10 + 5 unequal charges on the sphere S³ with the logarithmic repulsion −ln r

15 classical particles lie on the unit sphere in ℝ⁴: 10 of kind A with charge q = 1 and 5 of kind B with charge q = 2. A pair at chord distance r has the energy qq′ times −ln r. Enclose the lowest total energy E₀.

Bounds are rounded outwards (lower ones down, upper ones up). Unless stated otherwise, gaps come from the printed bounds.

With t = x·y = 1 − r²/2, two unit charges have f(t) = −½ ln(2 − 2t). The zonal polynomials of S³ are P₁ = t, P₂ = (4t² − 1)/3, P₃ = 2t³ − t, P₄ = (16t⁴ − 12t² + 1)/5, … By the addition theorem, Σ_ij z_i z_j P_k(t_ij) ≥ 0 for any weights z.

First take z = q. Then any h = Σ c_k P_k ≤ f with c₁, c₂, … ≥ 0 gives E₀ ≥ [400c₀ − 30h(1)]/2, as Σq = 20 and Σq² = 30. That is the Delsarte–Yudin problem for M = 40/3 ≈ 13.333 equal particles. If their low multipoles vanished, a particle's partners would have Σ t^j = M⟨t^j⟩ − 1, with the uniform average ⟨t^j⟩, that is −1, 2.3333, −1, 0.6667, … The best h of degree m touches f at the nodes t of their Gauss or Radau rule, with weights w, and proves 15 Σ w f. The table uses the unrounded t and w.
m | t (w) | f(t) | lower bound
1 | −3/37 (12.33) | −0.3856 | −71.33
2 | −1 (2.19), 2/17 (10.14) | −0.6931, −0.2840 | −66.00
3 | −0.619 (4.78), 0.259 (7.56) | −0.5874, −0.1969 | −64.405

A single h touches f at the same t for all pairs, whatever their charges. Instead give pairs of the kinds a and b their own h_ab = c_ab + Σ G_k[a, b] P_k ≤ f. If the matrices G_k are positive semidefinite, each multipole term T_k = ½ Σ_ij q_i q_j G_k[a_i, a_j] P_k(t_ij) is nonnegative, and E is a constant plus Σ_pairs qq′(f − h_ab) + Σ T_k. A certificate of degree 4, checked in interval arithmetic, is
h_AA = −0.26917 + 0.6029 P₁ + 0.2565 P₂ + 0.108 P₃ + 0.0303 P₄
h_AB = −0.27825 + 0.574 P₁ + 0.2147 P₂ + 0.0676 P₃ + 0.0075 P₄
h_BB = −0.28722 + 0.5465 P₁ + 0.1798 P₂ + 0.0424 P₃ + 0.0019 P₄
The G_k pass an exact positivity test, with determinants 8.9×10⁻⁶, 2.3×10⁻⁵, 9.4×10⁻⁶, 1.3×10⁻⁶. The constant is qq′c_ab for each pair, less ½q² Σ_k G_k[a, a] for each particle:
E₀ ≥ 45 × (−0.26917) + 100 × (−0.27825) + 40 × (−0.28722) − 5 × 0.9977 − 10 × 0.7706 = −64.12095.

Semidefinite programs give the best certificates. The middle columns are the dual optimum's nearest shell with at least 0.05 partners, as t (partners), and are uncertified.
degree | A around A | A around B | B around B | lower bound | seconds
1 | −0.025 (9) | −0.082 (10) | −0.142 (4) | −71.26 | 0.04
2 | 0.208 (7.84) | 0.114 (7.6) | 0.013 (3.75) | −65.89 | 0.07
4 | 0.429 (5.07) | 0.255 (5.36) | 0.08 (3.5) | −64.1173 | 0.1
5 | 0.424 (5.06) | 0.258 (5.44) | 0.091 (3.33) | −64.1090 | 0.1
9 | 0.424 (5.17) | 0.258 (5.26) | 0.091 (3.45) | −64.1089 | 0.2
16 | 0.424 (5.17) | 0.258 (5.26) | 0.091 (3.45) | −64.1089 | 0.5

The best of 800 numerical descents has its nearest pairs in these ranges (up to four in a row).
pairs | t (partners) | energy of all such pairs
A around A | 0.49 to 0.39 (3.8), 0.01 (0.4), −0.11 to −0.15 (1), −0.41 to −0.46 (1.2) | −14.4492
A around B | 0.37 to 0.2 (6.2), −0.12 (0.2), −0.33 to −0.36 (0.8), −0.53 (0.4) | −33.0409
B around B | 0.12 (0.4), 0.04 to 0.03 (2.4), −0.73 to −0.75 (1.2) | −16.5384
So −64.1089 ≤ E₀ ≤ −64.0285. Relative to the correlation energy (the 17.78 saved over random positions), the gap is 2.1% with a single h of degree 3, and with matrices 41% at degree 1, 10% at 2, 0.50% at 4, 0.45% at 5, 0.45% at 9 and 0.45% at 16.

From unrounded values, the last gap comes from f − h on AB pairs (31%), T₄ (22%), f − h on AA pairs (19%), T₅ (15%) and other terms, each no larger (13% in all). In the degree-16 certificate, the top eigenvectors of G₁, G₂, …, times the charges, weight a B 1.9, 1.65, 1.2, 0.46 times as much as an A, against the charge ratio 2.